Making a bootstrap see the offset charge of two capacitively coupled Josephson junctions

Superconducting islands 1 and 2 and the ground, 0, are joined by the junctions 1–0 and 1–2 (area 0.75). A junction of the default area, 1, has capacitance C and Josephson energy 0.5, in units of e²/2C. A further capacitance C joins each of 1–0 and 2–0. H = 4(n − g)ᵀc⁻¹(n − g) + V, where c is the capacitance matrix in units of C, nⱼ = −i ∂/∂φⱼ counts Cooper pairs, with no cut-off, the offset charges are g = (0.3, 0.5), and
  V = −0.5 cos φ₁ − 0.375 cos(φ₁ − φ₂).
Bound the ground energy E₀.

Bounds, including those on the charging energy, ε and the shift, are rounded outwards (lower ones down, upper ones up). Gaps and percentages come from the printed numbers.

Here c = [2.75, −0.75; −0.75, 1.75], so the charging energy at g = 0 is (28n₁² + 24n₁n₂ + 44n₂²)/17. With the offsets it is (700n₁² + 600n₁n₂ + 1100n₂² − 720n₁ − 1280n₂ + 428)/425. With uⱼ = exp(iφⱼ), n − g has the same commutators as n, so squares alone can't prove more than the ground energy at g = 0. But charges are integers, which makes each of these products P nonnegative:
  n₁(n₁ − 1), n₂(n₂ − 1), (n₁ + n₂)(n₁ + n₂ − 1), (n₁ − n₂)(n₁ − n₂ + 1)

Subtracting
  0.1n₁(n₁ − 1) + 2n₂(n₂ − 1)
leaves the charging energy (1315n₁² + 1200n₁n₂ + 500n₂² − 1355n₁ − 860n₂ + 856)/850, which is at least 0.5204 for all real n. Its offset can only raise the energy, so E₀ ≥ 0.5204 + min ε, where ε is the local energy of any exp F under (263n₁² + 240n₁n₂ + 100n₂²)/170 + V. Take
  F = 0.23 cos φ₁ + 0.29 cos(φ₁ − φ₂)
  ∂₁F = −0.23 sin φ₁ − 0.29 sin(φ₁ − φ₂)
  ∂₂F = 0.29 sin(φ₁ − φ₂)
  ε = (−242570 − 490200 cos φ₁ − 190762 cos φ₂ + 139127 cos 2φ₁ − 561600 cos(φ₁ − φ₂) + 190762 cos(2φ₁ − φ₂) + 103443 cos(2φ₁ − 2φ₂))/3400000
A sum of squares proves ε ≥ −0.36, so E₀ ≥ 0.1604. With more harmonics,
  F = 0.26 cos φ₁ + 0.14 cos φ₂ − 0.01 cos 2φ₁ + 0.44 cos(φ₁ − φ₂) − 0.01 cos(2φ₁ − φ₂) − 0.02 cos(2φ₁ − 2φ₂)
  ε = (−109802 − 64250 cos φ₁ − 12734 cos φ₂ − 9133 cos 2φ₁ + 28132 cos(φ₁ + φ₂) − 53888 cos(φ₁ − φ₂) + 4328 cos 2φ₂ − 6838 cos 3φ₁ − 1680 cos(2φ₁ + φ₂) + 49316 cos(2φ₁ − φ₂) + 1276 cos(φ₁ − 2φ₂) + 263 cos 4φ₁ − 11570 cos(3φ₁ − φ₂) + 11312 cos(2φ₁ − 2φ₂) + 406 cos(4φ₁ − φ₂) − 13288 cos(3φ₁ − 2φ₂) + 560 cos(2φ₁ − 3φ₂) + 740 cos(4φ₁ − 2φ₂) − 10824 cos(3φ₁ − 3φ₂) + 532 cos(4φ₁ − 3φ₂) + 492 cos(4φ₁ − 4φ₂))/850000
Now ε ≥ −0.24, so E₀ ≥ 0.2804. On the charge states (−1, 1), (0, 0), (0, 1), (1, 0), (1, 1),
  H = [1068/425, −0.1875, −0.25, 0, 0; −0.1875, 428/425, 0, −0.25, 0; −0.25, 0, 248/425, −0.1875, −0.25; 0, −0.25, −0.1875, 0.96, 0; 0, 0, −0.25, 0, 828/425],
and the vector (0.14, 0.24, 1, 0.46, 0.16) gives E₀ ≤ 0.422.

Level L imposes ⟨O†O⟩ ≥ 0 on products of up to L of V's exponentials, or up to L − 1 and one charge, and ⟨O†PO⟩ ≥ 0 on products of up to L − 1. The duals are checked exactly. The gap is the distance to the best upper bound, relative to the shift E₀(g) − E₀(0) ≈ 0.507.

L | free moments | lower bound without P | with P | gap | seconds
1 | 15 | −0.18 | 0.23 | 0.35 | 0.03
2 | 67 | −0.0995 | 0.3996 | 0.019 | 0.2
3 | 167 | −0.09814 | 0.40875 | 7.1×10⁻⁴ | 2
4 | 315 | −0.098117 | 0.409081 | 5.9×10⁻⁵ | 24

A trial state with all |nⱼ| ≤ 15 gives E₀ ≤ 0.409111. At g = 0, the last bound without P and a similar trial state put E₀(0) in [−0.098117, −0.098116], so the shift lies in [0.507197, 0.507228]. At level 2 the heaviest term with P is about 1.6 O†PO, with P = n₂(n₂ − 1) and O ≈ 1 − 0.1u₁ + 0.2u₁⁻¹, rounded to tenths and without any smaller terms.

kept at level 2 (selected cases) | lower bound | part of the full gain
no P | −0.0995 | 0%
only ⟨P⟩ ≥ 0 | 0.3398 | 88.0%
only single islands' P | 0.3772 | 95.5%
only P = n₁(n₁ − 1) | 0.0018 | 20.3%
only P = n₂(n₂ − 1) | 0.3575 | 91.6%
only P = (n₁ + n₂)(n₁ + n₂ − 1) | −0.0552 | 8.9%
everything | 0.3996 | 100%

The last optimum without P has ⟨n⟩ = g, and its least ⟨P⟩ is ⟨n₂(n₂ − 1)⟩ = −0.24, which no integer charge allows.

As the first offset varies:

g₁ | E₀, from level 2 and a trial state
0 | [0.432, 0.445]
0.1 | [0.420, 0.432]
0.2 | [0.4051, 0.4147]
0.4 | [0.4039, 0.4132]